The best order of 6 unequal parallel dipoles in a linear harmonic trap

6 classical particles move on the x axis: 2 of kind A (moment q = 1, trap energy 0.5x²), 2 of kind B (moment q = 2, trap energy x²), 1 of kind C (moment q = 3, trap energy 1.5x²) and 1 of kind D (moment q = 6, trap energy 3x²). A pair at distance r adds qq′/r³. Find the order in the ground state, and enclose its energy E₀.

Bounds, including the cost of other orders, are rounded outwards (lower ones down, upper ones up), and the closest rival's energy down and its slack up. Percentages come from the printed bounds.

Clusters first. Write each trap energy as kx²/2. The k total 15, so Lagrange's identity bounds the trap energy below by Σ_pairs kk′r²/30, and each pair can be minimized alone.
pair | number | energy | best r | minimum
AA | 1 | (1/30)r² + 1/r³ | 2.141 | 0.2547
AB | 4 | (1/15)r² + 2/r³ | 2.141 | 0.5094
AC | 2 | (1/10)r² + 3/r³ | 2.141 | 0.7641
AD | 2 | (1/5)r² + 6/r³ | 2.141 | 1.5281
BB | 1 | (2/15)r² + 4/r³ | 2.141 | 1.0188
BC | 2 | (1/5)r² + 6/r³ | 2.141 | 1.5281
BD | 2 | (2/5)r² + 12/r³ | 2.141 | 3.0563
CD | 1 | (3/5)r² + 18/r³ | 2.141 | 4.5844
So E₀ ≥ 21.64. The sum of a triple's three such pair energies has the minimum (certified as below) ABA 1.563 (×2), ACA 2.093 (×1), ADA 3.647 (×1), ABB 2.570 (×2), ACB 3.383 (×4), ADB 5.740 (×4), ADC 7.813 (×2), BCB 5.165 (×1), BDB 8.374 (×1), BDC 10.969 (×2). Each pair lies in 4 triples, and dividing the total by 4 gives E₀ ≥ 25.40. The 15 clusters of 4, divided by 6, give 29.96. The 6 clusters of 5, divided by 4, give 33.97.

In a fixed order each pair energy is convex in x′ − x, so it lies above its tangent at trial positions, a constant force 3qq′/r⁴. The particles then decouple. With G the net force on one from the others, minimizing kx²/2 − Gx gives E ≥ E_trial − Σ (kx − G)²/(2k) for that whole order. Take ABCDBA at −3.42, −2.24, −0.97, 0.56, 2.08, 3.28. For each later particle, a row gives the distance, the pair energy and the force on that particle.
A₁ | 1.18, 1.2173, 3.095 | 2.45, 0.204, 0.25 | 3.98, 0.0952, 0.072 | 5.5, 0.012, 0.007 | 6.7, 0.0033, 0.001
B₂ | 1.27, 2.9291, 6.919 | 2.8, 0.5466, 0.586 | 4.32, 0.0496, 0.034 | 5.52, 0.0119, 0.006
C₃ | 1.53, 5.0257, 9.854 | 3.05, 0.2115, 0.208 | 4.25, 0.0391, 0.028
D₄ | 1.52, 3.417, 6.744 | 2.72, 0.2982, 0.329
B₅ | 1.2, 1.1574, 2.894
particle | G | kx | slack
A₁ | −3.425 | −3.42 | 1.3×10⁻⁵
B₂ | −4.45 | −4.48 | 0.00023
C₃ | −2.921 | −2.91 | 2.0×10⁻⁵
D₄ | 3.439 | 3.36 | 0.00052
B₅ | 4.099 | 4.16 | 0.00093
A₆ | 3.258 | 3.28 | 0.00024
The rows' pair energies sum to 1.5318 + 3.5372 + 5.2763 + 3.7152 + 1.1574, and the trap adds 22.9236. The minimum for ABCDBA is therefore in [38.1395, 38.1415].

trial for ABCDBA | lower | upper | gap/E₀
equal spacing 1.3 from −3.35, matched to the equilibrium | 6 | 40 | 89%
equilibrium rounded to 0.1 | 34.8 | 38.3 | 9.2%
equilibrium rounded to 0.01 | 38.1395 | 38.1415 | 0.0052%
equilibrium rounded to 0.001 | 38.14113 | 38.14132 | 0.00050%
Measured from the final upper bound, the cluster bounds leave 43%, 33%, 21% and 11%.

The closest rival, ABBDCA, taken at −3.47, −2.3, −1.15, 0.26, 1.86, 3.19, has the unbalanced forces −0.045, 0.036, 0.024, −0.005, 0.074, −0.044, so it can't go below its energy less its slack, 38.535 − 0.004 = 38.531. Certifying all 90 orders (up to reflection) at their equilibria, in interval arithmetic, took 0.1 s. The table has the lowest 14 and the highest two.
rank | order | spacings | E, at least
1 | ABCDBA | 1.18, 1.27, 1.53, 1.52, 1.20 | 38.14129
2 | ABBDCA | 1.17, 1.15, 1.41, 1.60, 1.33 | 38.534
3 | AACDBB | 1.00, 1.15, 1.55, 1.45, 1.24 | 38.722
4 | ABDBCA | 1.20, 1.51, 1.39, 1.23, 1.30 | 38.804
5 | AABDCB | 0.99, 1.04, 1.44, 1.56, 1.37 | 38.821
6 | ABCDAB | 1.18, 1.27, 1.53, 1.30, 1.07 | 39.118
7 | ABDCAB | 1.20, 1.51, 1.52, 1.08, 1.05 | 39.29
8 | ABADCB | 1.17, 0.99, 1.24, 1.55, 1.37 | 39.36
9 | AADCBB | 1.02, 1.38, 1.51, 1.22, 1.22 | 39.50
10 | ACDBAB | 1.32, 1.60, 1.40, 0.97, 1.04 | 39.77
11 | ACBDAB | 1.30, 1.22, 1.39, 1.30, 1.07 | 39.79
12 | ACADBB | 1.30, 1.06, 1.22, 1.45, 1.24 | 39.80
13 | AABDBC | 0.99, 1.04, 1.44, 1.42, 1.29 | 39.88
14 | AABCDB | 0.98, 1.02, 1.20, 1.51, 1.63 | 39.91
89 | CBBAAD | 1.23, 1.03, 0.86, 0.74, 1.15 | 49.48
90 | CBAABD | 1.22, 0.87, 0.73, 0.86, 1.35 | 49.84
The first equilibrium's energy is at most 38.14130. So 38.14129 ≤ E₀ ≤ 38.14130, and the ground state is ABCDBA. Any inequivalent order costs at least 0.39 more, about 1.0% of E₀.